Boundary terms in a cluster bound for the ionic t–V model on a chain with hexagons and six sites per cell at n = 1/2

Spinless fermions move on an infinite one-dimensional lattice with sites A, B, C, D, E and F in each cell. Each cell's bonds, with the far end's cell offset in brackets, are of four types:
  α: A–B, A–C
  β: A–D
  γ: B–E, F–C(1)
  δ: D–F, D–E(1)
Coordination numbers are 3 for A and D, and 2 for B, C, E and F.

  H = Σ_bonds [−t T_ij + V q_i q_j] + Σ_sites ε q_i,

with T_ij = c†_i c_j + h.c. and q_i = n_i − ½. Here t = 1 and V = 2; ε = −1 on A, E and F; ε = 1 on B, C and D. There are n = 1/2 fermions per site, or 3 per cell, and e is the ground-state energy per site.

Take the cluster A0 B0 C0 D0 E0 F0 E1, with sites numbered 1 to 7 in that order. Sites are named by position, so B1 is site B of cell 1. Which equalities between the means of equivalent operators raise its lower bound on e most, starting from equal weights?

Bounds are rounded outwards (lower ones down, upper ones up). Gaps and percentages come from the printed numbers.

Averaging a ground state over the lattice's symmetries keeps its energy and gives equivalent terms equal means. The equivalent sites are B ~ C and E ~ F. So if a cluster operator h has the same total coefficient, for each type of term, as one cell of H − μ Σ q_i, then 6e = ⟨h⟩, which is at least the lowest level λ of h over all sectors of particle number. Each bound has its own best μ, and a cluster's means refer to a mixture of the lowest states of h with the right density. The cluster has the bonds α 12 13, β 14, γ 25, δ 46 47. Equal weights give
  h = −(T_12 + T_13 + T_14 + T_46 + T_47) − 2 T_25 + 2(q_1 q_2 + q_1 q_3 + q_1 q_4 + q_4 q_6 + q_4 q_7) + 4 q_2 q_5 − q_1 + (q_2 + q_3 + q_4) − (2/3)(q_5 + q_6 + q_7) − μ[(q_1 + q_2 + q_3 + q_4) + (2/3)(q_5 + q_6 + q_7)],
and e ≥ −1.3949 at μ ≈ −2.06. The largest sector has 35 states. Some of the means that should agree are (uncertified)
  q_2 −0.304, q_3 −0.435;
  q_5 0.318, q_6 0.383, q_7 0.383;
  T_12 0.211, T_13 0.475;
  q_1 q_2 −0.139, q_1 q_3 −0.232.

Upper bounds come from trial states. Uncorrelated sites, filled at random so as to minimize just the on-site terms, have energy −13/12. A Hartree–Fock state with about equal densities on equivalent sites gives e ≤ −1.3036. A matrix-product state of bond dimension 16 gives e ≤ −1.3049. A gap is the distance from a lower bound to −1.3049, relative to the energy −13/12 + 1.3049 ≈ 0.2216 gained over the uncorrelated sites.

If operators O₁ and O₂ are equivalent in the lattice, a multiple of O₁ − O₂ may be added to h, and the best one forces ⟨O₁⟩ = ⟨O₂⟩. For the five types of operator whose means disagree most, among simple ones on up to three orbitals, imposing just the most violated relation gives
  T_13 − T_12, with mean 0.264: e ≥ −1.3861;
  q_2 − q_3, with mean 0.131: e ≥ −1.3780;
  q_4 T_12 − q_4 T_13, with mean 0.099: e ≥ −1.3887;
  q_7 T_13 − q_6 T_12, with mean 0.096: e ≥ −1.3907;
  q_6 T_13 − q_7 T_12, with mean 0.096: e ≥ −1.3907.
Each step below makes such trials and keeps the best, reoptimizing all coefficients. An arrow is a translation, and ~ another symmetry.
step | O₁ | O₂ | their sites | ⟨O₁⟩, ⟨O₂⟩ before | both after | lower bound | its rise as a share of the starting gap
1 | q_2 | q_3 | B0 ~ C0 | −0.304, −0.435 | −0.365 | −1.3780 | 19%
2 | T_13 | T_12 | A0 C0 ~ A0 B0 | 0.658, 0.182 | 0.324 | −1.3273 | 56%
3 | q_1 q_2 | q_1 q_3 | A0 B0 ~ A0 C0 | −0.178, −0.218 | −0.199 | −1.3219 | 6.0%
4 | q_5 | q_7 | E0 → E1 | 0.433, 0.373 | 0.426 | −1.3208 | 1.2%
5 | q_4 T_36 | q_4 T_27 | D0 C0 F0 ~ D0 B0 E1 | 0.146, −0.003 | −0.001 | −1.3195 | 1.4%
6 | q_5 | q_6 | E0 ~ F0 | 0.420, 0.354 | 0.401 | −1.3181 | 1.6%
7 | T_26 | T_37 | B0 F0 ~ C0 E1 | −0.019, −0.265 | −0.025 | −1.3171 | 1.1%
8 | T_27 | T_36 | B0 E1 ~ C0 F0 | −0.025, −0.046 | −0.025 | −1.3169 | 0.2%
9 | q_4 T_26 | q_4 T_37 | D0 B0 F0 ~ D0 C0 E1 | 0.002, −0.006 | −0.0003 | −1.3166 | 0.3%

At step 3 the largest mismatch, 0.082 between T_27 and T_36, would have gained 0.0002, against 0.0054 for the one kept. Steps 5, 7, 8 and 9 bring in operators that h did not contain. Rounded to three decimals, the final certificate, at μ = −2.536, adds to h
  3.496(q_2 − q_3) + 0.787(T_13 − T_12) + 2.156(q_1 q_2 − q_1 q_3) + 0.282(q_5 − q_7) − 0.338(q_4 T_36 − q_4 T_27) + 0.282(q_5 − q_6) + 0.211(T_26 − T_37) + 0.211(T_27 − T_36) + 0.338(q_4 T_26 − q_4 T_37).
With 0, 1, 2, … fermions the lowest levels are about −4.11, −6.81, −7.84, −7.899, −7.900, −7.897, −0.93, 11.11. The proved minimum gives e ≥ −7.8997/6 ≥ −1.3167. A separate certificate, not shown, has less rounded coefficients, and its own minimum over all particle numbers gives −1.3166.

Optimizing the weights of H's terms imposes 7 relations and gives −1.3183. Whole families add to that:
family | more relations | lower bound | share of that gap closed
+ q_k T_ij | 28 | −1.3162 | 16%
+ T_ij | 4 | −1.3169 | 10%
+ q_k q_i q_j | 8 | −1.3175 | 6.0%
+ q_i q_j | 4 | −1.3177 | 4.5%
+ the families on up to two orbitals together | 8 | −1.3166 | 13%
+ the families on up to three orbitals together | 44 | −1.3162 | 16%
The single families' largest mismatches at the optimized weights are q_4 T_37 0.061 against q_4 T_26 −0.002; T_26 −0.019 against T_37 −0.165; q_2 q_6 q_7 −0.069 against q_3 q_6 q_7 −0.076; q_2 q_6 −0.162 against q_3 q_7 −0.174.
The last row took 0.3 s from a warm start, and the nine chosen relations reach 99.5% of its gain over their starting point.

The gap 0.0113 of the best bound splits among the terms of H by the difference of their uncertified means:
term | coefficient per site | mean in the bound | in the best trial state | part of the gap
q_i on A | −1/6 | 0.4025 | 0.4150 | −0.0021
q_i on B and C | 1/3 | −0.4040 | −0.4184 | −0.0048
q_i on D | 1/6 | −0.4001 | −0.4150 | −0.0025
q_i on E and F | −1/3 | 0.4028 | 0.4184 | −0.0052
T_ij on α bonds | −1/3 | 0.3660 | 0.3319 | 0.0114
q_i q_j on α bonds | 2/3 | −0.2010 | −0.2030 | −0.0013
T_ij on β bonds | −1/6 | 0.2613 | 0.2716 | −0.0017
q_i q_j on β bonds | 1/3 | −0.1811 | −0.1925 | −0.0038
T_ij on γ bonds | −1/3 | 0.4501 | 0.4189 | 0.0104
q_i q_j on γ bonds | 2/3 | −0.2173 | −0.2201 | −0.0019
T_ij on δ bonds | −1/3 | 0.3729 | 0.3319 | 0.0137
q_i q_j on δ bonds | 2/3 | −0.2016 | −0.2030 | −0.0009

Result: −1.3162 ≤ e ≤ −1.3049, a gap of 5.1%. The lower bound comes from adding the family q_k T_ij, by a separate certificate that is not shown.